Model of an ion on its second red and first blue sidebands with a Kerr term: which of two sectors lies lower

A doublet (σz = ±1, σ₊ = σ₋† = |↑⟩⟨↓|) couples to an untruncated oscillator a. In units of a's quantum,
H = a†a + 0.25σz + 0.5a†²a² + 0.2(a²σ₊ + a†²σ₋) + 0.6(a†σ₊ + aσ₋).
E₁ is the lowest energy among the states that H connects to |0,↓⟩ (no quanta), and E₂ the same for |0,↑⟩. Enclose E₂ − E₁.

Bounds are rounded outwards (lower ones down, upper ones up), and pivots are rounded down. Gaps come from the printed numbers.

First sector. a²σ₊ annihilates |0,↓⟩, and a†σ₊ and a†²σ₋ alternately generate |0,↓⟩, |1,↑⟩, |3,↓⟩, |4,↑⟩, |6,↓⟩, …. In this chain d(n) = ⟨n|H|n⟩ and β(n) = ⟨n−1|H|n⟩², counting sites from 0.
|3j,↓⟩: d(2j) = 3j − 0.25 + 0.5(3j)(3j−1) = 4.5j² + 1.5j − 0.25, β(2j) = 0.04(3j)(3j−1).
|3j+1,↑⟩: d(2j+1) = (3j+1) + 0.25 + 0.5(3j+1)(3j) = 4.5j² + 4.5j + 1.25, β(2j+1) = 0.36(3j+1).
Thus d = −0.25, 1.25, 5.75, 10.25, 20.75, 28.25, 44.75, 55.25, … and β = 0, 0.36, 0.24, 1.44, 1.2, 2.52, 2.88, 3.6, ….

Second sector. aσ₋ annihilates |0,↑⟩, and a†²σ₋ and a†σ₊ alternately generate |0,↑⟩, |2,↓⟩, |3,↑⟩, |5,↓⟩, |6,↑⟩, ….
|3j,↑⟩: d(2j) = 3j + 0.25 + 0.5(3j)(3j−1) = 4.5j² + 1.5j + 0.25, β(2j) = 0.36(3j).
|3j+2,↓⟩: d(2j+1) = (3j+2) − 0.25 + 0.5(3j+2)(3j+1) = 4.5j² + 7.5j + 2.75, β(2j+1) = 0.04(3j+2)(3j+1).
Thus d = 0.25, 2.75, 6.25, 14.75, 21.25, 35.75, 45.25, 65.75, … and β = 0, 0.08, 1.08, 0.8, 2.16, 2.24, 3.24, 4.4, ….

In the first sector, ψ = (50, −18, 1) has Σψ² = 2825 and Σdψ² = −625 + 405 + 5.75 = −214.25, and the links subtract 2(900√0.36 + 18√0.24) ≥ 1097.6, so ⟨H⟩ ≤ (−214.25 − 1097.6)/2825 ≤ −0.464. For any weight q > 0, a link can lower the energy by at most qψ(n)² + (β/q)ψ(n−1)², by a completed square. So H ≥ diag R, with R(n) = d(n) − q(n) − β(n+1)/q(n+1) and q(0) = 0. In the second sector, q(2j) = 1.6(3j) and q(2j+1) = 1.6(3j+2) give
R(2j) = 4.5j² + 1.5j + 0.25 − 1.6(3j) − 0.025(3j+1) = 4.5j² − 3.375j + 0.225,
R(2j+1) = 4.5j² + 7.5j + 2.75 − 1.6(3j+2) − 0.225 = 4.5j² + 2.7j − 0.675.
Beyond site 3, R(n) ≥ R(4) = 11.475 ≥ x = 0.215, so there the pivots of H − x, eliminated inwards by p(n) = d(n) − x − β(n+1)/p(n+1), are at least q(n). From q(4) = 9.6, rounding down:
p(3): 14.535 − 2.16/9.6 → 14.31
p(2): 6.035 − 0.8/14.31 → 5.979
p(1): 2.535 − 1.08/5.979 → 2.354
p(0): 0.035 − 0.08/2.354 → 0.001
All are positive, so E₂ ≥ 0.215 > −0.464 ≥ E₁.

Conversely, for E₂, ψ = (50, −6, 1) has Σψ² = 2537 and Σdψ² = 625 + 99 + 6.25 = 730.25, and the links subtract 2(300√0.08 + 6√1.08) ≥ 182.1, so ⟨H⟩ ≤ (730.25 − 182.1)/2537 ≤ 0.217. For E₁, q(2j) = 2(3j) and q(2j+1) = 2(3j+1) give
R(2j) = 4.5j² + 1.5j − 0.25 − 2(3j) − 0.18 = 4.5j² − 4.5j − 0.43,
R(2j+1) = 4.5j² + 4.5j + 1.25 − 2(3j+1) − 0.02(3j+2) = 4.5j² − 1.56j − 0.79.
Beyond site 3, R(n) ≥ R(4) = 8.57 ≥ x = −0.466, and from q(4) = 12:
p(3): 10.716 − 1.2/12 → 10.616
p(2): 6.216 − 1.44/10.616 → 6.08
p(1): 1.716 − 0.24/6.08 → 1.676
p(0): 0.216 − 0.36/1.676 → 0.001
Hence 0.679 ≤ E₂ − E₁ ≤ 0.217 + 0.466 = 0.683.

With more digits, and the two gaps' sum relative to the splitting of about 0.681:
last site kept | E₁ | E₂ | both gaps/splitting | decided | time
1 | [−0.4650, −0.4604] | [0.2153, 0.2184] | 0.011 | yes | 8 ms
2 | [−0.46491, −0.46477] | [0.215986, 0.216030] | 2.7e-4 | yes | 6 ms
3 | [−0.46487460, −0.46487366] | [0.21600568, 0.21600606] | 1.9e-6 | yes | 6 ms
So 0.6808793 ≤ E₂ − E₁ ≤ 0.6808807 from the last row, against 0.5 without the coupling. The last row's upper states have ⟨a†a⟩ ≈ 0.116 and ⟨σz⟩ ≈ −0.773, against ⟨a†a⟩ ≈ 0.0298 and ⟨σz⟩ ≈ 0.972 (uncertified).

With the couplings scaled by λ:
λ | E₂ − E₁
0.25 | [0.512, 0.513]
0.5 | [0.550, 0.551]
0.75 | [0.607, 0.608]
1 | [0.680, 0.681]
1.25 | [0.764, 0.765]
1.5 | [0.855, 0.856]
2 | [1.03, 1.04]